Torsional levels of 2-hydroxyoxazole

Let φ be the O–C–O–H dihedral angle of 2-hydroxyoxazole (SMILES Oc1ncco1). In cm⁻¹, on 2π-periodic functions,

H = −F d²/dφ² + V, F = 21.3, V = 1137 + 395 cos φ − 682 cos 2φ + 60 cos 3φ.

V was fitted to MP2/def2-TZVP energies along a relaxed scan (rms error 7 cm⁻¹), and F to the inverse reduced moment of inertia; the rounded numbers define H. Let E₀ < E₁ < … be the levels whose states are even in φ. Bound the ground level E₀ and the spacings above it, and find what they prove about the shape of 2-hydroxyoxazole. All claims are about this model, not about experiment.

Bounds, including derived ones, the tabulated min U and any figure marked "at least", are rounded outwards (lower ones down, upper ones up). Percentages come from the printed numbers.

Between 0° and 180°, V peaks at 85° (1827.6). The well at 0° has V = 910.00 and V″ = 1793.0, so its harmonic quantum is √(2·21.3·1793.0) = 276.37 and its harmonic ground level 1048.19. The well at 180° has V = 0.00 and V″ = 3663.0, so its harmonic quantum is √(2·21.3·3663.0) = 395.02 and its harmonic ground level 197.51.

For any S(φ), Barta's inequality with exp S gives E₀ ≥ min U, where U = V − 21.3(S″ + S′²). A cosine series S makes U a polynomial in cos φ, whose minimum is checked by Sturm's theorem.

S = −8.75 cos φ gives U ≈ 321.61 + 208.63 cos φ + 133.39 cos 2φ + 60.00 cos 3φ, with the minima 187.41 at 93° and 186.38 at 180°.

S = −8.55569 cos φ + 0.108689 cos 2φ gives a U with the minima 191.49645 at 157° and 191.49650 at 180°.

S = −8.67249 cos φ + 0.061779 cos 2φ − 0.007917 cos 3φ gives a U with the minima 191.505126 at 148° and 191.505085 at 170°.

cosines in S | best min U found | distance to the upper bound 191.505771, relative to the zero-point energy 192 | time
1 | 186.3 | 2.7% | 90 ms
2 | 191.4964 | 0.0049% | 100 ms
3 | 191.50508 | 0.00036% | 100 ms

Excited levels need another argument. Keep cos mφ for m ≤ M. Within the omitted waves H ≥ 21.3m², and only the first 3 of them couple back, so a finite matrix bounds every level from below. That floor passes E₂ only from m ≈ √(1044/21.3) = 7.0. The upper ends are Ritz values, and the results after this table use M = 20. Rows that would repeat the one above are left out.

M | E₀ | E₂ | time
4 | [111, 224] | [655, 1220] | 7 ms
8 | [191.39, 191.68] | [1043.637, 1043.652] | 7 ms
12 | [191.505749, 191.505844] | [1043.646403, 1043.646405] | 9 ms
16 | [191.505770, 191.505771] | [1043.646403, 1043.646404] | 10 ms

In this table Barta's bound with 3 cosines is passed at M = 12. The lowest harmonic level, 197.51, is too high by at least 6.0.

With E₁ in [905.2155, 905.2156], the spacing E₁ − E₀ is 713.70 to 713.71. The same truncation works in the other sector, where the bounds are subtracted before rounding. Among sin mφ, the lowest level is 370.27 to 370.28 above E₀. E₀ is about 1636.1 below the lowest peak, at 85°.

Which levels belong to the well at 0°? A Ritz vector's residual, over the certified distance to the neighbouring levels, bounds the error in any probability (Davis–Kahan), here by 3×10⁻⁶. The weights from 0° to 85°, with its symmetric images, are:

level | energy | weight
E₀ | [191.505770, 191.505771] | ≤ 0.001
E₁ | [905.2155, 905.2156] | ≤ 0.001
E₂ | [1043.646403, 1043.646404] | ≥ 0.999

So E₂ is the first of these levels to lie mostly in that range, and it is below the well's rim, 1827.6. That conformer of 2-hydroxyoxazole is 852.14 to 852.15 cm⁻¹ above the ground level. Against the well at 180°, the minima alone would say 910.00, and the harmonic levels 850.68.

Gaps and ratios use the printed bounds unless stated. Intermediate decimals and uncertified values are each rounded from full precision, but the harmonic levels and the differences between wells use the printed ones.